Two-dimensional He in a trap: a lower bound from the local energy, built term by term

Electrons 1 and 2 move in the xy plane around a fixed nucleus of charge 2. Their distances from it are a and b, and from each other u, and ∇ acts on the coordinates of both. A harmonic trap of frequency 2 pulls both towards the nucleus. E is the ground-state energy. In atomic units
  H = −∇²/2 + V, with V = −2/a − 2/b + 1/u + 2a² + 2b².
A large variational calculation gives E ≈ −11.3631 (computed). The task is to prove a lower bound without a basis set.

The configurations are |a − b| ≤ u ≤ a + b. The cosines of the triangle's angles at 1, 2 and the nucleus are c₁ = (a² + u² − b²)/(2au), c₂ = (b² + u² − a²)/(2bu) and c = (a² + b² − u²)/(2ab). The lowest state is unique and has no nodes, so it is a function of a, b and u that is symmetric in a and b. With Δ = ∇²,
  |∇a|² = 1, |∇b|² = 1, |∇u|² = 2, ∇a·∇b = 0, ∇a·∇u = c₁, ∇b·∇u = c₂, Δa = 1/a, Δb = 1/b, Δu = 2/u.

The local energy of φ = exp(−S) is
  W = Hφ/φ = V + ΔS/2 − |∇S|²/2.
For any state ψ of this form, integration by parts gives ⟨ψ|H − W|ψ⟩ = ∫|∇ψ − ψ∇φ/φ|²/2 ≥ 0, so E ≥ inf W (Barta's inequality). Here S must be finite inside the region. It may have cusps, but no kink across a surface, which would add a delta function to W. W is concave in the coefficients of S, so optimizing them is a convex problem with one constraint for each configuration, and only a few constraints are active. Adding a multiple of f to S changes W at the rate Δf/2 − ∇S·∇f. It can raise the best bound by at most its coefficient times the sum of these rates, weighted by the active constraints' Lagrange multipliers. Limits are for ε → 0⁺. Where W diverges, the constraint is that its leading coefficient is not negative, and the rates are those of that coefficient. The rates use the printed coefficients. Multipliers and optimized values are only computed. The multipliers add up to 1, apart from those where W diverges, and negligible ones are left out. “Proved” means that W ≥ the bound, with its denominators cleared, was verified rigorously for all configurations by Bernstein subdivision. Proved bounds are rounded down, and the gaps and their percentages come from the bounds and E as printed.

Start with S = α(a + b) + βu + γ(a² + b²), for which
  W = (α − 4)/(2a) + (α − 4)/(2b) + (β + 1)/u + 4γ − β² + 2a² + 2b² − (α + 2γa)²/2 − (α + 2γb)²/2 − βc₁(α + 2γa) − βc₂(α + 2γb).
With γ = −0.4, β = −0.1 and α = 4.03, E ≥ −13.37 is proved, which leaves a gap of 2.0 to the computed E.
At the optimum, the active constraints are:
  (1) a = 0.503, b = 0.059, u = 0.444 (in line on the same side of the nucleus): multiplier 0.66
  (2) a = 0.255, b = 0.255, u = 0.51 (in line on opposite sides of the nucleus): multiplier 0.34
Constraint (1) lies on a = b + ℓ, u = ℓ for some ℓ, where
  W = (α − 4)/(2b) + (β + 1)/ℓ + 2(b + ℓ)² + 4γ + 2b² + (α − 4)/(2(b + ℓ)) − (α + β + 2γ(b + ℓ))²/2 − (α − β + 2γb)²/2.

Each new term comes from a scan of simple ones, with constants sized from the variational wave function. Every candidate in turn is added, with all the coefficients roughly optimized, and one is picked by how much of the gap it closes, with a penalty for a long Δf. The other candidates shown are sampled afterwards, favouring those that gain, but leaving out any that beat it or nearly tie. Pairs of the candidates shown are tried too, though some may be skipped. A pair is kept only if it looks clearly better than those tried that include the term picked and have no tiny coefficient. The search also tries dropping a term that it added earlier, or changing any constant in it. These tries are reported only when they are adopted.

Round 1. About 130 candidates are tried for a term δf, including these:
  f = ab/(a + b + u), Δf = (a⁴ − 2a³b + a³u − 2ab³ + b⁴ + b³u)/(abu(a + b + u)²).
  f = b²/(0.2 + a + u) + a²/(0.2 + b + u).
  f = (a − u)²/(1 + a + u) + (b − u)²/(1 + b + u).
  f = b²/(1 + a + u) + a²/(1 + b + u).
  f = (a − u)²/(0.2 + a + u) + (b − u)²/(0.2 + b + u).
With all the coefficients optimized again:
  f | rates at (1), (2) | weighted sum | best δ | bound
  ab/(a + b + u) | 1.9, −0.81 | 0.98 | 1.1 | −12.55
  b²/(0.2 + a + u) + a²/(0.2 + b + u) | −5.8, 0.85 | −3.5 | −0.49 | −12.71
  (a − u)²/(1 + a + u) + (b − u)²/(1 + b + u) | 2.0, −0.93 | 1.0 | 0.027 | −13.31
  b²/(1 + a + u) + a²/(1 + b + u) | −1.4, 0.21 | −0.85 | −1.6 | −12.52
  (a − u)²/(0.2 + a + u) + (b − u)²/(0.2 + b + u) | 2.5, −1.2 | 1.2 | 0.053 | −13.28
Keep b²/(1 + a + u) + a²/(1 + b + u), so that S = α(a + b) + βu + γ(a² + b²) + δ(b²/(1 + a + u) + a²/(1 + b + u)).
With δ = −1.6, γ = 0.46, β = −0.3 and α = 4.02, E ≥ −12.55 is proved, which leaves a gap of 1.2.
At the optimum, the active constraints are:
  (1) a = 0.416, b = 0.187, u = 0.473 (96° apart as seen from the nucleus): multiplier 0.5
  (2) a = 0.272, b = 0.045, u = 0.227 (in line on the same side of the nucleus): multiplier 0.38
  (3) a = 0.78, b = 0.34, u = 0.96 (112° apart as seen from the nucleus): multiplier 0.12
  (4) a = ε + ε², b = ε², u = ε (both at the nucleus, in line on the same side of the nucleus): ε²W → α/2 − 2, multiplier 0.76

Round 2. About 130 candidates are tried for a term ηf, including these:
  f = (b − u)²/(1 + a) + (a − u)²/(1 + b).
  f = (a − u)²/(1 + a + u)² + (b − u)²/(1 + b + u)².
  f = ab/(a + b + u).
  f = au/(1 + a + u)² + bu/(1 + b + u)².
  f = au + bu, Δf = 2a/u + u/a + 2b/u + u/b + 2c₁ + 2c₂.
  f = a²/(1 + a) + b²/(1 + b), Δf = 4/(1 + a) − 5a/(1 + a)² + 2a²/(1 + a)³ + 4/(1 + b) − 5b/(1 + b)² + 2b²/(1 + b)³.
With all the coefficients optimized again:
  f | rates at (1), (2), (3), (4) | weighted sum | best η | bound
  (b − u)²/(1 + a) + (a − u)²/(1 + b) | 1.6, 3.6, −0.42, 0 | 2.1 | 0.34 | −12.31
  (a − u)²/(1 + a + u)² + (b − u)²/(1 + b + u)² | 0.72, 2.3, 0.27, 0 | 1.3 | 0.66 | −11.85
  ab/(a + b + u) | −0.86, 2.9, −1.0, 0.25 | 0.74 | 0.59 | −12.25
  au/(1 + a + u)² + bu/(1 + b + u)² | −0.91, 0.56, −0.92, 0 | −0.35 | −2.2 | −12.07
  au + bu | −1.9, 2.9, −9.3, 0 | −0.96 | no gain (meaning under about 1% of what is left to gain)
  a²/(1 + a) + b²/(1 + b) | −0.528, 1.36, −2.57, 0 | −0.056 | no gain
Keep (a − u)²/(1 + a + u)² + (b − u)²/(1 + b + u)², so that S = α(a + b) + βu + γ(a² + b²) + δ(b²/(1 + a + u) + a²/(1 + b + u)) + η((a − u)²/(1 + a + u)² + (b − u)²/(1 + b + u)²).
With η = 0.66, δ = −2.1, γ = 0.55, β = −0.586 and α = 4.18, E ≥ −11.87 is proved, which leaves a gap of 0.51.
At the optimum, the active constraints are:
  (1) a = 0.314, b = 0.123, u = 0.191 (in line on the same side of the nucleus): multiplier 0.34
  (2) a = 0.195, b = 0.175, u = 0.37 (in line on opposite sides of the nucleus): multiplier 0.33
  (3) a = 0.319, b = 0.153, u = 0.384 (103° apart as seen from the nucleus): multiplier 0.19
  (4) a = 0.85, b = 0.58, u = 0.98 (84° apart as seen from the nucleus): multiplier 0.14
  (5) a = 0.34 + ε, b = ε, u = 0.34 (electron 2 at the nucleus, in line on the same side of the nucleus): the coefficient of 1/ε in W, multiplier 4.9

Round 3. About 130 candidates are tried for a term ζf, including these:
  f = a²/(0.3 + a + b + u) + b²/(0.3 + a + b + u).
  f = b²/(1 + a + u)² + a²/(1 + b + u)².
  f = ab/(a + b), Δf = a/(b(a + b)) + b/(a(a + b)) − 3a/(a + b)² − 3b/(a + b)² + 4ab/(a + b)³.
  f = a²/(0.1 + a) + b²/(0.1 + b), Δf = 4/(0.1 + a) − 5a/(0.1 + a)² + 2a²/(0.1 + a)³ + 4/(0.1 + b) − 5b/(0.1 + b)² + 2b²/(0.1 + b)³.
With all the coefficients optimized again:
  f | rates at (1), (2), (3), (4), (5) | weighted sum | best ζ | bound
  a²/(0.3 + a + b + u) + b²/(0.3 + a + b + u) | −0.50, 0.87, 0.36, −1.4, −0.060 | −0.30 | −1.0 | −11.76
  b²/(1 + a + u)² + a²/(1 + b + u)² | −0.43, 0.56, 0.31, −0.11, −0.048 | −0.15 | −1.0 | −11.79
  ab/(a + b) | −1.7, −1.7, −1.6, −2.0, 0.5 | 0.73 | 0.13 | −11.83
  a²/(0.1 + a) + b²/(0.1 + b) | −0.76, −0.43, −1.3, −6.1, 0 | −1.5 | −0.0056 | −11.84
Keep a²/(0.3 + a + b + u) + b²/(0.3 + a + b + u), so that S = α(a + b) + βu + γ(a² + b²) + δ(b²/(1 + a + u) + a²/(1 + b + u)) + η((a − u)²/(1 + a + u)² + (b − u)²/(1 + b + u)²) + ζ(a²/(0.3 + a + b + u) + b²/(0.3 + a + b + u)).
With ζ = −1, η = 0.7, δ = −0.9, γ = 0.47, β = −0.657 and α = 4.19, E ≥ −11.77 is proved, which leaves a gap of 0.41.
At the optimum, the active constraints are:
  (1) a = 0.286, b = 0.057, u = 0.343 (in line on opposite sides of the nucleus): multiplier 0.49
  (2) a = 0.321, b = 0.116, u = 0.205 (in line on the same side of the nucleus): multiplier 0.29
  (3) a = 0.83, b = 0.43, u = 0.64 (49° apart as seen from the nucleus): multiplier 0.21
  (4) a = 0.54, b = 0.29, u = 0.25 (in line on the same side of the nucleus): multiplier 0.01
  (5) a = 0.5 + ε, b = 0.5, u = ε (electrons 1 and 2 together): εW → β − 2δ/9 − 50ζ/169 − 32η/27 + 1, multiplier 0.12

Round 4. About 130 candidates are tried for a term κf, including these:
  f = ln(0.1 + (a − b)²), Δf = 2(a − b)/(a(0.1 + (a − b)²)) − 2(a − b)/(b(0.1 + (a − b)²)) + 4/(0.1 + (a − b)²) − 8(a − b)²/(0.1 + (a − b)²)².
  f = (a − b)²/(2 + a + b), Δf = 2(a − b)/(a(2 + a + b)) − 2(a − b)/(b(2 + a + b)) + 4/(2 + a + b) − (a − b)²/(a(2 + a + b)²) − (a − b)²/(b(2 + a + b)²) + 4(a − b)²/(2 + a + b)³.
  f = abu/(1 + a + b + u)².
  f = (a − u)²/(0.2 + a + u)² + (b − u)²/(0.2 + b + u)².
  f = (a − b)²/(0.2 + a + b), Δf = 2(a − b)/(a(0.2 + a + b)) − 2(a − b)/(b(0.2 + a + b)) + 4/(0.2 + a + b) − (a − b)²/(a(0.2 + a + b)²) − (a − b)²/(b(0.2 + a + b)²) + 4(a − b)²/(0.2 + a + b)³.
  f = ln(0.3 + a + b + u), Δf = 1/(a(0.3 + a + b + u)) + 1/(b(0.3 + a + b + u)) + 2/(u(0.3 + a + b + u)) − 2(2 + c₁ + c₂)/(0.3 + a + b + u)².
  f = (a − u)²/(0.2 + a + u) + (b − u)²/(0.2 + b + u).
With all the coefficients optimized again:
  f | rates at (1), (2), (3), (4), (5) | weighted sum | best κ | bound
  ln(0.1 + (a − b)²) | −16, 1.8, −1.4, 4.9, 0 | −7.6 | −0.0048 | −11.73
  (a − b)²/(2 + a + b) | −0.47, 0.61, 0.75, 0.87, 0 | 0.11 | 0.12 | −11.75
  abu/(1 + a + b + u)² | 0.158, −0.0657, −0.261, −0.0661, 0.0625 | 0.010 | 1.1 | −11.75
  (a − u)²/(0.2 + a + u)² + (b − u)²/(0.2 + b + u)² | −7.6, 20, 3.0, 6.7, −7.0 | 1.9 | 0.0047 | −11.75
  (a − b)²/(0.2 + a + b) | −1.9, 2.8, 2.0, 2.7, 0 | 0.33 | 0.047 | −11.75
  ln(0.3 + a + b + u) | −4.3, 2.6, −3.4, −0.74, 0.77 | −2.0 | −0.068 | −11.68
  (a − u)²/(0.2 + a + u) + (b − u)²/(0.2 + b + u) | −6.21, 10.4, 3.81, 3.27, −3.88 | 0.34 | 0.24 | −11.73
Keep ln(0.3 + a + b + u), so that S = α(a + b) + βu + γ(a² + b²) + δ(b²/(1 + a + u) + a²/(1 + b + u)) + η((a − u)²/(1 + a + u)² + (b − u)²/(1 + b + u)²) + ζ(a²/(0.3 + a + b + u) + b²/(0.3 + a + b + u)) + κ ln(0.3 + a + b + u).
With κ = −0.07, ζ = −0.9, η = 0.72, δ = −1, γ = 0.4, β = −0.577 and α = 4.27, E ≥ −11.7 is proved, which leaves a gap of 0.34.
At the optimum, the active constraints are:
  (1) a = 0.41, b = 0.063, u = 0.473 (in line on opposite sides of the nucleus): multiplier 0.38
  (2) a = 0.66, b = 0.28, u = 0.64 (74° apart as seen from the nucleus): multiplier 0.35
  (3) a = 0.214, b = 0.06, u = 0.154 (in line on the same side of the nucleus): multiplier 0.27
  (4) a = 0.5 + ε, b = 0.5, u = ε (electrons 1 and 2 together): εW → β − 2δ/9 − 50ζ/169 − 32η/27 + 10κ/13 + 1, multiplier 0.34

Round 5. About 120 candidates are tried for a term νf, including these:
  f = b/(0.2 + a + u) + a/(0.2 + b + u).
  f = ln(0.3 + a² + u²) + ln(0.3 + b² + u²), Δf = 12/(0.3 + a² + u²) − 4a²/(0.3 + a² + u²)² − 8u²/(0.3 + a² + u²)² − 8auc₁/(0.3 + a² + u²)² + 12/(0.3 + b² + u²) − 4b²/(0.3 + b² + u²)² − 8u²/(0.3 + b² + u²)² − 8buc₂/(0.3 + b² + u²)².
  f = ln(0.1 + (a − b)²).
  f = au/(a + u) + bu/(b + u).
With all the coefficients optimized again:
  f | rates at (1), (2), (3), (4) | weighted sum | best ν | bound
  b/(0.2 + a + u) + a/(0.2 + b + u) | 4.7, 0.011, −9.2, −2.0 | −1.4 | −0.016 | −11.67
  ln(0.3 + a² + u²) + ln(0.3 + b² + u²) | −14.5, −9.25, 29.0, 0 | −0.92 | −0.036 | −11.65
  ln(0.1 + (a − b)²) | −21, −2.8, −1.4, 0 | −9.3 | −0.0096 | −11.62
  au/(a + u) + bu/(b + u) | 0.24, −3.2, −0.88, 2 | −0.59 | −0.084 | −11.65
Keep ln(0.1 + (a − b)²), so that S = α(a + b) + βu + γ(a² + b²) + δ(b²/(1 + a + u) + a²/(1 + b + u)) + η((a − u)²/(1 + a + u)² + (b − u)²/(1 + b + u)²) + ζ(a²/(0.3 + a + b + u) + b²/(0.3 + a + b + u)) + κ ln(0.3 + a + b + u) + ν ln(0.1 + (a − b)²).
With ν = −0.01, κ = −0.06, ζ = −1.1, η = 0.69, δ = −0.53, γ = 0.3, β = −0.57 and α = 4.23, E ≥ −11.64 is proved, which leaves a gap of 0.28.
At the optimum, the active constraints are:
  (1) a = 0.402, b = 0.066, u = 0.44 (121° apart as seen from the nucleus): multiplier 0.39
  (2) a = 0.47, b = 0.47, u = 0.6 (79° apart as seen from the nucleus): multiplier 0.35
  (3) a = 0.19, b = 0.05, u = 0.14 (in line on the same side of the nucleus): multiplier 0.21
  (4) a = 0.14, b = 0.14, u = 0.28 (in line on opposite sides of the nucleus): multiplier 0.05
  (5) a = 0.6 + ε, b = 0.6, u = ε (electrons 1 and 2 together): εW → β − 9δ/32 − 8ζ/25 − 165η/128 + 2κ/3 + 1, multiplier 0.4

Round 6. About 110 candidates are tried for a term τf, including these:
  f = ln(0.5 + a + b − u), Δf = 1/(a(0.5 + a + b − u)) + 1/(b(0.5 + a + b − u)) − 2/(u(0.5 + a + b − u)) − 2(2 − c₁ − c₂)/(0.5 + a + b − u)².
  f = au/(a + u) + bu/(b + u).
  f = (a − u)²/(0.2 + a + u) + (b − u)²/(0.2 + b + u).
  f = u²/(0.2 + u), Δf = 8/(0.2 + u) − 10u/(0.2 + u)² + 4u²/(0.2 + u)³.
  f = b²/(a + u) + a²/(b + u), Δf = 4/(a + u) − b²/(a(a + u)²) − 2b²/(u(a + u)²) − 4bc₂/(a + u)² + 2b²(3 + 2c₁)/(a + u)³ + 4/(b + u) − a²/(b(b + u)²) − 2a²/(u(b + u)²) − 4ac₁/(b + u)² + 2a²(3 + 2c₂)/(b + u)³.
One more from the sample is left out, because its weighted sum of rates is unreliable.
With all the coefficients optimized again:
  f | rates at (1), (2), (3), (4), (5) | weighted sum | best τ | bound
  ln(0.5 + a + b − u) | 7.96, −4.03, −11.5, 7.14, −0.588 | −0.60 | no gain
  au/(a + u) + bu/(b + u) | −0.012, −3.3, −0.36, −1.5, 2 | −0.51 | −0.056 | −11.605
  (a − u)²/(0.2 + a + u) + (b − u)²/(0.2 + b + u) | −4.0, 2.6, 13, −0.13, −4.1 | 0.43 | 0.17 | −11.574
  u²/(0.2 + u) | −2.52, −2.22, 7.65, −1.85, 0 | −0.25 | −0.024 | −11.622
  b²/(a + u) + a²/(b + u) | 2.4, −0.13, −9.2, 5.2, −2 | −1.6 | −0.029 | −11.597
Keep (a − u)²/(0.2 + a + u) + (b − u)²/(0.2 + b + u), so that S = α(a + b) + βu + γ(a² + b²) + δ(b²/(1 + a + u) + a²/(1 + b + u)) + η((a − u)²/(1 + a + u)² + (b − u)²/(1 + b + u)²) + ζ(a²/(0.3 + a + b + u) + b²/(0.3 + a + b + u)) + κ ln(0.3 + a + b + u) + ν ln(0.1 + (a − b)²) + τ((a − u)²/(0.2 + a + u) + (b − u)²/(0.2 + b + u)).
With τ = 0.17, ν = −0.008, κ = −0.065, ζ = −1.1, η = 0.152, δ = −0.6, γ = 0.323, β = −0.565 and α = 4.235, E ≥ −11.59 is proved, which leaves a gap of 0.23.
At the optimum, the active constraints are:
  (1) a = 0.492, b = 0.138, u = 0.48 (77° apart as seen from the nucleus): multiplier 0.39
  (2) a = 0.47, b = 0.47, u = 0.64 (86° apart as seen from the nucleus): multiplier 0.25
  (3) a = 0.16, b = 0.07, u = 0.23 (in line on opposite sides of the nucleus): multiplier 0.16
  (4) a = 0.173, b = 0.026, u = 0.147 (in line on the same side of the nucleus): multiplier 0.11
  (5) a = 0.358, b = 0.075, u = 0.374 (97° apart as seen from the nucleus): multiplier 0.09
  (6) a = 0.4 + ε, b = 0.4, u = ε (electrons 1 and 2 together): εW → β − 8δ/49 − 32ζ/121 − 360η/343 + 10κ/11 − 32τ/9 + 1, multiplier 0.73

Round 7. The term (a − u)²/(1 + a + u)² + (b − u)²/(1 + b + u)² now adds little, as the others alone can reach −11.580.
Drop it, so that S = α(a + b) + βu + γ(a² + b²) + δ(b²/(1 + a + u) + a²/(1 + b + u)) + ζ(a²/(0.3 + a + b + u) + b²/(0.3 + a + b + u)) + κ ln(0.3 + a + b + u) + ν ln(0.1 + (a − b)²) + τ((a − u)²/(0.2 + a + u) + (b − u)²/(0.2 + b + u)).
With τ = 0.217, ν = −0.007, κ = −0.07, ζ = −1.14, δ = −0.64, γ = 0.335, β = −0.566 and α = 4.254, E ≥ −11.59 is proved, which leaves a gap of 0.23.
At the optimum, the active constraints are:
  (1) a = 0.528, b = 0.165, u = 0.501 (72° apart as seen from the nucleus): multiplier 0.55
  (2) a = 0.115, b = 0.105, u = 0.22 (in line on opposite sides of the nucleus): multiplier 0.22
  (3) a = 0.45, b = 0.45, u = 0.66 (94° apart as seen from the nucleus): multiplier 0.15
  (4) a = 0.168, b = 0.017, u = 0.151 (in line on the same side of the nucleus): multiplier 0.08
  (5) a = 0.35 + ε, b = 0.35, u = ε (electrons 1 and 2 together): εW → β − 98δ/729 − 0.245ζ + κ − 406τ/121 + 1, multiplier 0.74

Round 8. About 80 candidates are tried for a term ηf, including these:
  f = b(a − u)/(0.2 + a + u) + a(b − u)/(0.2 + b + u).
  f = 1/(2 + a + b), Δf = −1/(a(2 + a + b)²) − 1/(b(2 + a + b)²) + 4/(2 + a + b)³.
  f = ln(0.3 + (a − b)²), Δf = 2(a − b)/(a(0.3 + (a − b)²)) − 2(a − b)/(b(0.3 + (a − b)²)) + 4/(0.3 + (a − b)²) − 8(a − b)²/(0.3 + (a − b)²)².
  f = 1/(0.5 + a + b), Δf = −1/(a(0.5 + a + b)²) − 1/(b(0.5 + a + b)²) + 4/(0.5 + a + b)³.
  f = b²/(0.2 + a + u) + a²/(0.2 + b + u).
  f = (a − b)²/(0.2 + a + b).
With all the coefficients optimized again:
  f | rates at (1), (2), (3), (4), (5) | weighted sum | best η | bound
  b(a − u)/(0.2 + a + u) + a(b − u)/(0.2 + b + u) | −0.51, −2.2, 0.033, 15, −2.1 | −1.1 | −0.063 | −11.548
  1/(2 + a + b) | 0.55, −0.32, 0.67, −5.0, 0 | −0.067 | −0.74 | −11.554
  ln(0.3 + (a − b)²) | −0.43, 6.6, 6.7, −18, 0 | 0.78 | 0.027 | −11.572
  1/(0.5 + a + b) | 3.5, 0.53, 3.2, −47, 0 | −1.2 | −0.028 | −11.565
  b²/(0.2 + a + u) + a²/(0.2 + b + u) | −0.37, 4.1, −0.42, −2.5, −0.81 | −0.16 | −0.046 | −11.576
  (a − b)²/(0.2 + a + b) | 2.1, 4.7, 1.8, −17, 0 | 1.1 | 0.061 | −11.543
Keep (a − b)²/(0.2 + a + b), so that S = α(a + b) + βu + γ(a² + b²) + δ(b²/(1 + a + u) + a²/(1 + b + u)) + ζ(a²/(0.3 + a + b + u) + b²/(0.3 + a + b + u)) + κ ln(0.3 + a + b + u) + ν ln(0.1 + (a − b)²) + τ((a − u)²/(0.2 + a + u) + (b − u)²/(0.2 + b + u)) + η(a − b)²/(0.2 + a + b).
With η = 0.06, τ = 0.222, ν = −0.009, κ = −0.073, ζ = −1.47, δ = −0.42, γ = 0.31, β = −0.5976 and α = 4.32, E ≥ −11.55 is proved, which leaves a gap of 0.19.

In all, S = 4.32(a + b) − 0.5976u + 0.31(a² + b²) − 0.42(b²/(1 + a + u) + a²/(1 + b + u)) − 1.47(a²/(0.3 + a + b + u) + b²/(0.3 + a + b + u)) − 0.073 ln(0.3 + a + b + u) − 0.009 ln(0.1 + (a − b)²) + 0.222((a − u)²/(0.2 + a + u) + (b − u)²/(0.2 + b + u)) + 0.06(a − b)²/(0.2 + a + b)
gives E ≥ −11.55. The gap is 9.3% of the first one. Optimized, all the terms give −11.543, and leaving out one that was added earlier would give:
  without b²/(1 + a + u) + a²/(1 + b + u): −11.66
  without a²/(0.3 + a + b + u) + b²/(0.3 + a + b + u): −11.82
  without ln(0.3 + a + b + u): −11.69
  without ln(0.1 + (a − b)²): −11.61
  without (a − u)²/(0.2 + a + u) + (b − u)²/(0.2 + b + u): −12.29